Bounds on the magnetization curve of the spin-1/2 Heisenberg antiferromagnet on the J₁–J₂ triangular lattice, J = (1, 1/2)

Spins 1/2 sit on the infinite J₁–J₂ triangular lattice. Its 2D cell has one site (A), and A(1,0) is A shifted by (1,0) cells. Each cell's six bonds form two symmetry classes:
class 1, J₁ = 1: A–A(1,0), A–A(0,1), A–A(1,−1) (first neighbours, making a connected net)
class 2, J₂ = 1/2: A–A(1,1), A–A(2,−1), A–A(1,−2) (second neighbours, making separate nets)
H = Σ J Sᵢ·Sⱼ − h Σ Sᶻᵢ counts each bond once, with ħ = 1. Bound the ground-state energy per site e at every h ≥ 0, and the field h* at which all spins become polarized.

Decimal bounds and ranges are rounded outwards (lower ends down, upper ends up). Gaps come from the rounded bounds.

Let c₁, c₂ be the mean of ⟨S·S⟩ over each class, and m that of ⟨Sᶻ⟩. Then e = 3c₁ + (3/2)c₂ − hm. A piece with total spin T has Tᶻ ≤ T, so any rising line under its levels, plotted against T, is an operator inequality in Tᶻ. Averaged over the piece's symmetry copies, it holds for these means in any state. S₁, S₂, … are a piece's spins as listed, and a sum of spins shares its letter with its quantum number.

The bond A–A(1,0) has levels −3/4, 1/4 at T = 0, 1, so c₁ ≥ max[−3/4, 2m − 3/4].
The bond A–A(1,1) likewise gives c₂ ≥ max[−3/4, 2m − 3/4].
(a) On the complete multipartite graph of 1 + 2 + 2 + 2 sites {A, A(1,0), A(−1,0), A(0,1), A(0,−1), A(1,−1), A(−1,1)}, K = S₂+S₃, L = S₄+S₅, M = S₆+S₇ and T = S₁+K+L+M give S₁·K + S₁·L + S₁·M + K·L + K·M + L·M = (1/2)T(T+1) − (1/2)M(M+1) − (1/2)L(L+1) − (1/2)K(K+1) − 3/8. Its lowest level for each T is −3, −3/2, 1, 9/2 at T = 1/2, 3/2, 5/2, 7/2, and Tᶻ averages to 7m. So
  12c₁ + 6c₂ ≥ max[−3, (21/2)m − 15/4, (35/2)m − 21/4, (49/2)m − 31/4].

Minimizing e under these, with c₁ ≤ 1/4, c₂ ≤ 1/4 and |m| ≤ 1/2, gives a broken line:
h | optimal c₁, c₂ | optimal m | e ≥
0 to 21/8 | 3/56, −17/28 | 1/14 | −3/4 − (1/14)h
21/8 to 35/8 | 1/28, −9/28 | 3/14 | −3/8 − (3/14)h
35/8 to 49/8 | 17/168, −1/28 | 5/14 | 1/4 − (5/14)h
above 49/8 | 1/4, 1/4 | 1/2 | 9/8 − (1/2)h
As e is concave in h, and its slope is at least −1/2, only the corners need proof, each by a positive combination of the inequalities:
  h = 0: e = (3/2)(2c₁ + c₂) ≥ −3/4
  h = 21/8: e = (3/8)(8c₁ + 4c₂ − 7m) ≥ −15/16
  h = 35/8: e = (1/8)(24c₁ + 12c₂ − 35m) ≥ −21/16
  h = 49/8: e = (1/8)(24c₁ + 12c₂ − 49m) ≥ −31/16

Trial states give upper bounds. In the cone state the spins have an azimuth advancing by 0° and 180° per cell along the axes, and one polar angle θ. So e ≤ −(3/8) sin²θ + (9/8) cos²θ − (1/2)h cos θ, which is least at cos θ = (1/6)h, up to 1.
State 1 has all spins up: c₁ = 1/4, c₂ = 1/4 and m = 1/2, so e ≤ 9/8 − (1/2)h.

The pieces are added one at a time below. Gaps are relative to 0.375, the size of the trial energy at h = 0. The last column is what the inequalities allow once e is at most the trial energy, before that is rounded.
h | e ≥ from bonds | with (a) | e ≤ | gap | m over its saturated value
0 | −3.375 | −0.750 | −0.375 (cone) | 100% | ≤ 0.43
1 | −3.375 | −0.822 | −0.416 (cone) | 108% | ≤ 0.54
2 | −3.375 | −0.893 | −0.541 (cone) | 94% | ≤ 0.65
3 | −3.375 | −1.018 | −0.750 (cone) | 71% | ≤ 0.76
4 | −3.375 | −1.233 | −1.041 (cone) | 51% | 0.15 to 0.85
5 | −3.375 | −1.536 | −1.416 (cone) | 32% | 0.40 to 0.93
6 | −3.375 | −1.893 | −1.875 (state 1) | 4.8% | 0.69 to 1.00

Above h = 49/8 the lower bound equals the polarized state's energy, so h* ≤ 49/8. The cone is lower than that state up to h = 6. So 6.000 ≤ h* ≤ 6.125.